Choosing moments to bound the energy of a six-site cluster with 10 bonds in the Hubbard model

The six sites have one orbital each, and the 10 bonds are 1–2–3–4–5, 1–3, 1–5, 1–6, 2–5, 2–6 and 3–6. The Hamiltonian is H = −t Σ hᵢⱼ + U Σ nᵢ↑nᵢ↓, where hᵢⱼ = Σσ (c†ᵢσ cⱼσ + h.c.) hops along a bond. Here t = 1 and U = 6, so energies are in units of t.

E₀ is the lowest energy of this finite lattice model with four electrons. Which of 11 families of constraints raise a lower bound on it most?

Bounds are rounded outwards (lower ones down, upper ones up). Unless stated otherwise, gaps and percentages come from the printed numbers.

The one-electron levels are −3.498, −0.730, −0.151, 1, 1.188 and 2.191, so four free electrons close a shell below a gap of 0.579, at a total of −8.46. With the interaction, the best determinant found, which breaks spin symmetry with |n↑ − n↓| up to 0.89, gives E₀ ≤ −5.5843, and a numerical eigenvector of spin 0 over 225 determinants gives E₀ ≤ −6.2903. Their difference, 0.7060, serves as the correlation energy.

A ground state makes the matrix ⟨A†B⟩ positive semidefinite for A, B in any list of operators, and has ⟨A†(Σnᵢ − 4)⟩ = 0, so the least ⟨H⟩ under these conditions is a lower bound. The first list has 1, cᵢσ, nᵢ, nᵢ↑nᵢ↓, cᵢ↑cᵢ↓, the spins Sᵢ and their adjoints. Averaging over spin rotations and the symmetry (1↔2) leaves 86 unknown moments, and the bound is −8.4556, which up to rounding is no better than dropping the interaction. No state has the optimal moments found. They make site 4 empty, single and double with probabilities p₀ = 0.001, p₁ = 0.999 and p₂ = 0.000, for which Cauchy–Schwarz limits √(⟨h₃₄⟩² + ⟨h₄₅⟩²) to √(8p₁)(√p₀ + √p₂) = 0.09, yet they have √(0.238² + 1.794²) = 1.81.

At site 5 the equations of motion are
  [c₅↑, H] = −c₁↑ − c₂↑ − c₄↑ + 6n₅↓c₅↑,
  [n₅↓c₅↑, H] = 6n₅↓c₅↑ − (n₅↓c₁↑ − S⁻₅c₁↓ + c†₁↓c₅↑c₅↓) − (n₅↓c₂↑ − S⁻₅c₂↓ + c†₂↓c₅↑c₅↓) − (n₅↓c₄↑ − S⁻₅c₄↓ + c†₄↓c₅↑c₅↓).
They suggest some of these 11 candidates, each taken together with adjoints, spin-rotated images and i ↔ j:
- Hubbard operators: nᵢ↓cᵢ↑ on the 6 sites
- bond hops: c†ᵢσ cⱼσ′ on the 10 bonds
- spin-dressed electrons: Sᶻᵢcⱼ↑ + S⁻ᵢcⱼ↓ on the 10 bonds
- charge-dressed electrons: nᵢcⱼ↑ on the 10 bonds
- pair-dressed holes: c†ⱼ↓cᵢ↑cᵢ↓ on the 10 bonds
- spin-3/2 operators: S⁺ᵢcⱼ↓ on the 10 bonds
- spin-dressed Hubbard operators: Sᶻᵢ(nⱼ↓ − ½)cⱼ↑ + S⁻ᵢ(nⱼ↑ − ½)cⱼ↓ on the 10 bonds
- distant spin dressings: Sᶻᵢcₖ↑ + S⁻ᵢcₖ↓ on the 5 pairs i, k two bonds apart
- distant hops: c†ᵢσ cₖσ′ on the 5 pairs i, k two bonds apart
- two-site density matrices: ρ ⪰ 0 on the 10 bonds
- three-site density matrices: ρ ⪰ 0 on the 15 connected triples

Each round tries every candidate left. The table gives the share of the remaining gap that it closes, and the best is kept. A row ends when its family is kept. We stop after six rounds. Figures for sets whose bounds aren't printed use unrounded values.

candidate | round 1 | round 2 | round 3 | round 4 | round 5 | round 6
Hubbard operators | 62%
bond hops | 51% | 15% | 9% | 4% | 3% | 5%
spin-dressed electrons | 0% | 72%
charge-dressed electrons | 13% | 29% | 20% | 16% | 17% | 27%
pair-dressed holes | 46% | 13% | 13% | 22% | 16% | 20%
spin-3/2 operators | 0% | 0% | 7% | 0.4% | 1% | 0.2%
spin-dressed Hubbard operators | 0% | 26% | 32% | 42%
distant spin dressings | 0% | 55% | 40% | 35% | 40%
distant hops | 6% | 0.4% | 8% | 0% | 0% | 0%
two-site density matrices | 36% | 21% | 5% | 0% | 0% | 0%
three-site density matrices | 59% | 62% | 41%

round | added | moments | largest block | seconds for the kept set | E₀ ≥ | gap/correlation energy
1 | Hubbard operators | 118 | 10 | 0.04 | −7.1189 | 117%
2 | spin-dressed electrons | 282 | 23 | 0.1 | −6.5257 | 33%
3 | three-site density matrices | 776 | 23 | 0.9 | −6.4299 | 20%
4 | spin-dressed Hubbard operators | 916 | 36 | 1.1 | −6.3714 | 11%
5 | distant spin dressings | 1063 | 44 | 1.8 | −6.3391 | 6.9%
6 | charge-dressed electrons | 1298 | 57 | 2.3 | −6.3261 | 5.1%

The spin-dressed electrons work together with the Hubbard operators: they raise the bound by under 0.001 in round 1, but by 0.5932 in round 2. Once the spin-dressed electrons are in, the gain from three-site density matrices falls from 0.517 to 0.0958. Leaving one family out of the final set multiplies its gap by 9.0 (Hubbard operators), 2.8 (spin-dressed electrons), 1.87 (three-site density matrices), 1.91 (spin-dressed Hubbard operators), 1.90 (distant spin dressings) and 1.36 (charge-dressed electrons).

Here are some uncertified moments of the optima found, beside the symmetry-averaged trial state's. Spin correlations are left out where the energy needn't fix them yet.

moment | round 1 | round 2 | round 6 | trial state
⟨n₁⟩ | 0.572 | 0.541 | 0.539 | 0.524
⟨n₃⟩ | 0.673 | 0.601 | 0.575 | 0.510
⟨n₄⟩ | 0.817 | 0.846 | 0.880 | 0.932
⟨n₅⟩ | 0.761 | 0.823 | 0.842 | 0.885
⟨n₆⟩ | 0.604 | 0.649 | 0.625 | 0.625
⟨n₁↑n₁↓⟩ | 0.024 | 0.024 | 0.027 | 0.026
⟨n₃↑n₃↓⟩ | 0.019 | 0.025 | 0.028 | 0.026
⟨n₄↑n₄↓⟩ | 0.007 | 0.016 | 0.018 | 0.025
⟨n₅↑n₅↓⟩ | 0.012 | 0.027 | 0.029 | 0.035
⟨n₆↑n₆↓⟩ | 0.012 | 0.027 | 0.029 | 0.031
⟨h₁₂⟩ | 1.044 | 0.997 | 0.995 | 0.976
⟨h₁₃⟩ | 0.594 | 0.723 | 0.757 | 0.861
⟨h₁₅⟩ | 0.682 | 0.598 | 0.533 | 0.443
⟨h₁₆⟩ | 0.809 | 0.791 | 0.825 | 0.828
⟨h₃₄⟩ | 0.762 | 0.569 | 0.496 | 0.360
⟨S₁·S₂⟩ | – | −0.141 | −0.140 | −0.131
⟨S₁·S₃⟩ | – | −0.068 | −0.075 | −0.096
⟨S₁·S₅⟩ | – | −0.074 | −0.054 | −0.044
⟨S₁·S₆⟩ | – | −0.101 | −0.103 | −0.107

The mean occupations per one-electron orbital, each rounded on its own, are:

level | round 1 | round 2 | round 6 | trial state
−3.498 | 1.933 | 1.869 | 1.871 | 1.877
−0.730 | 1.208 | 1.296 | 1.272 | 1.404
−0.151 | 0.805 | 0.693 | 0.668 | 0.501
1.000 | 0.050 | 0.042 | 0.041 | 0.036
1.188 | 0.004 | 0.057 | 0.070 | 0.071
2.191 | 0.001 | 0.043 | 0.078 | 0.110

With the multipliers checked in interval arithmetic, the families kept give −6.3261 ≤ E₀ ≤ −6.2903. For other values of U, here is the bracket with the first list and Hubbard operators, and the share of it that one more family closes.

U | −8 | −2 | 1 | 2 | 4 | 8 | 16
E₀ ≤ | −18.912 | −10.306 | −7.818 | −7.343 | −6.701 | −6.021 | −5.499
E₀ ≥ | −19.470 | −10.524 | −7.935 | −7.673 | −7.347 | −6.946 | −6.535
bond hops | 2% | 2% | 19% | 16% | 15% | 15% | 15%
spin-dressed electrons | 16% | 23% | 76% | 74% | 73% | 72% | 73%
charge-dressed electrons | 43% | 36% | 35% | 29% | 28% | 30% | 37%
pair-dressed holes | 17% | 17% | 29% | 20% | 15% | 13% | 10%
spin-3/2 operators | 0% | 0% | 0% | 0% | 0% | 0% | 0%
spin-dressed Hubbard operators | 9% | 9% | 26% | 23% | 22% | 31% | 46%
distant spin dressings | 11% | 37% | 64% | 60% | 56% | 55% | 52%
distant hops | 0% | 0% | 0% | 0% | <0.1% | 1% | 1%
two-site density matrices | 7% | 0.2% | 7% | 11% | 17% | 24% | 32%
three-site density matrices | 64% | 52% | 72% | 66% | 62% | 65% | 73%